Closed-form bounds for a C₂₂H₁₆ hydrocarbon with four hexagons in the Hubbard model

The molecule is C₂₂H₁₆, with the SMILES C=Cc1ccc2c(C=C)c3cc4ccccc4cc3cc2c1. Its 22 carbons, numbered in that order, have one π orbital each, and the 25 bonds are 1–2–…–9, 10–11–…–22, 3–22, 6–21, 7–10, 10–19 and 12–17. The Hamiltonian is H = −t Σ hᵢⱼ + U Σ nᵢ↑nᵢ↓, where hᵢⱼ = Σσ (c†ᵢσ cⱼσ + h.c.) hops along a bond. Here t = 1 and U = 3, so energies are in units of t.

We bracket E₀, the lowest energy of this finite lattice model with 22 π electrons, from the bond graph and its spectrum. Working figures are rounded, while bounds come from interval arithmetic.

Bounds are rounded outwards (lower ones down, upper ones up), and working figures to the nearest. Gaps and percentages come from the printed bounds, and a percentage after “at least” is rounded down.

The graph is bipartite, with the 11 atoms 1, 3, 5, 7, 9, 11, 13, 15, 17, 19 and 21 on one sublattice and 11 on the other, so by Lieb's theorem the ground state has spin 0. Its adjacency matrix A has no zero eigenvalues, and the eigenvalues are ±x, where y = x² solves y¹¹ − 25y¹⁰ + 264y⁹ − … − 25 = 0. So x = 2.5166, 2.2385, 1.9313, 1.6295, 1.4800, 1.2543, 1.1899, 1, 0.7516, 0.6810 and 0.2494. Dropping the repulsion gives E₀ ≥ −2Σx ≥ −29.845.

At half filling the repulsion equals 1.5Σ(nᵢ − 1)². Shared equally among each atom's bonds, it leaves 25 dimers, whose lowest states are singlets at w/2 − √(w²/4 + 4), with w the mean of 3/degree over the two ends.

degrees | bonds | w | energy ≥
1 and 2 | 2 | 9/4 | −1.1697
2 and 2 | 4 | 3/2 | −1.3861
2 and 3 | 14 | 5/4 | −1.4704
3 and 3 | 5 | 1 | −1.5616

These add up to −36.2774, worse than dropping the repulsion. Give each atom all of its repulsion and half of each hop. Its d neighbours act as one orbital with hopping √d/2, so that star's lowest energy is 0.75 − √(0.5625 + d). With two of degree 1, 12 of degree 2 and eight of degree 3, E₀ ≥ −2×0.5000 − 12×0.8508 − 8×1.1375 = −20.3096.

Langer and Mattis's bound splits H − 16.5 by spin, into two copies of Tσ + 0.75Σsᵢ(nᵢσ − ½), where Tσ is one spin's hopping and sᵢ = 2nᵢ,−σ − 1 = ±1 is conserved. With s the diagonal matrix of those signs, each is at least −½tr√(A² + 0.5625 − 0.75(As + sA)). Changing sign on one sublattice reverses only the last term, so by concavity it can be dropped:
E₀ ≥ 16.5 − tr√(A² + 0.5625) ≈ 16.5 − 2(2.6260 + 2.3608 + 2.0718 + 1.7938 + 1.6592 + 1.4614 + 1.4065 + 1.2500 + 1.0618 + 1.0130 + 0.7904) = −18.4894, and the certified bound is E₀ ≥ −18.490.

For upper bounds, let the two spins fill the negative levels of −A with opposite staggered potentials ±Δ. At Δ = 0.9, with ω = √(x² + Δ²), each eigenvalue ±x contributes −x²/ω to the hopping energy and Δ/ω to the total staggered moment.

x | eigenvalues | ω | x²/ω | Δ/ω
2.5166 | 2 | 2.6727 | 2.3696 | 0.3367
2.2385 | 2 | 2.4127 | 2.0769 | 0.3730
1.9313 | 2 | 2.1307 | 1.7506 | 0.4224
1.6295 | 2 | 1.8615 | 1.4264 | 0.4835
1.4800 | 2 | 1.7322 | 1.2645 | 0.5196
1.2543 | 2 | 1.5438 | 1.0191 | 0.5830
1.1899 | 2 | 1.4919 | 0.9490 | 0.6033
1.0000 | 2 | 1.3454 | 0.7433 | 0.6689
0.7516 | 2 | 1.1726 | 0.4818 | 0.7675
0.6810 | 2 | 1.1286 | 0.4109 | 0.7974
0.2494 | 2 | 0.9339 | 0.0666 | 0.9637

The hopping energy is −25.1174, and the moment per atom is m = 0.59264. Each atom's double occupancy is (1 − mᵢ²)/4, and uneven moments only lower the total, so this spin-density wave's repulsion is at most 16.5(1 − m²) ≈ 10.7048, and E₀ ≤ −14.412. A self-consistent unrestricted determinant reaches −14.502, with |n↑ − n↓| = 0.77 (1, 9), 0.64 (20), 0.63 (18, 22), 0.62 (2, 11), 0.61 (8), 0.60 (4, 16), 0.59 (5, 13), 0.57 (14, 15), 0.52 (7), 0.49 (3, 6), 0.48 (10), 0.47 (19, 21) and 0.46 (12, 17) on the atoms in brackets.

The free determinant Φ can also be mixed with Σ(nᵢ↑ − ½)(nᵢ↓ − ½)Φ. Φ's bond orders pᵢⱼ = (sign A)ᵢⱼ run from 0.412 on 2–3 to 0.907 on 1–2. Before rounding, they have Σp⁴ = 4.207 over all pairs and Σp³ = 6.022 over bonds. By Wick's theorem the new state has norm² v = (22 + 2×4.207)/16 = 1.901, and lies (29.844 + 2×6.022)/(4v) = 5.509 above Φ. This two-state mixture has about −13.344 + 2.7545 − √(2.7545² + 9v), and gives E₀ ≤ −15.559.

A product of singlets puts the six-electron ground state on the hexagons {3, 4, 5, 6, 21, 22} and {10, 11, 12, 17, 18, 19} (at most −4.4333 each) and the two-electron one on 1–2, 8–9, 13–14 and 15–16 (1.5 − √6.25 = −1.0000 each), and leaves one electron on each of atoms 7 and 20. The other nine bonds average to zero, so E₀ ≤ −12.866.

With the two-state mixture, −18.490 ≤ E₀ ≤ −15.559, a gap of 19% of that state's binding energy from separate atoms. A matrix-product state of bond dimension 200 reaches −16.824, so at least 43% of that gap is on the upper side. Redoing the closed-form constructions at other U, with Δ retuned (to 0, the free determinant, for U ≤ 1), gives:

U | E₀ ≥ | ≤ spin-density wave | ≤ two-state mixture | ≤ product of singlets | gap to the best of these
0.5 | −27.280 | −27.094 | −27.179 | −21.612 | 0.37%
1 | −25.050 | −24.344 | −24.670 | −19.448 | 1.5%
2 | −21.373 | −18.865 | −19.987 | −15.763 | 6.9%
4 | −16.194 | −11.445 | −11.254 | −10.651 | 41%
8 | −10.507 | −6.100 | 5.542 | −5.984 | 72%
16 | −5.919 | −3.105 | 38.680 | −3.105 | 91%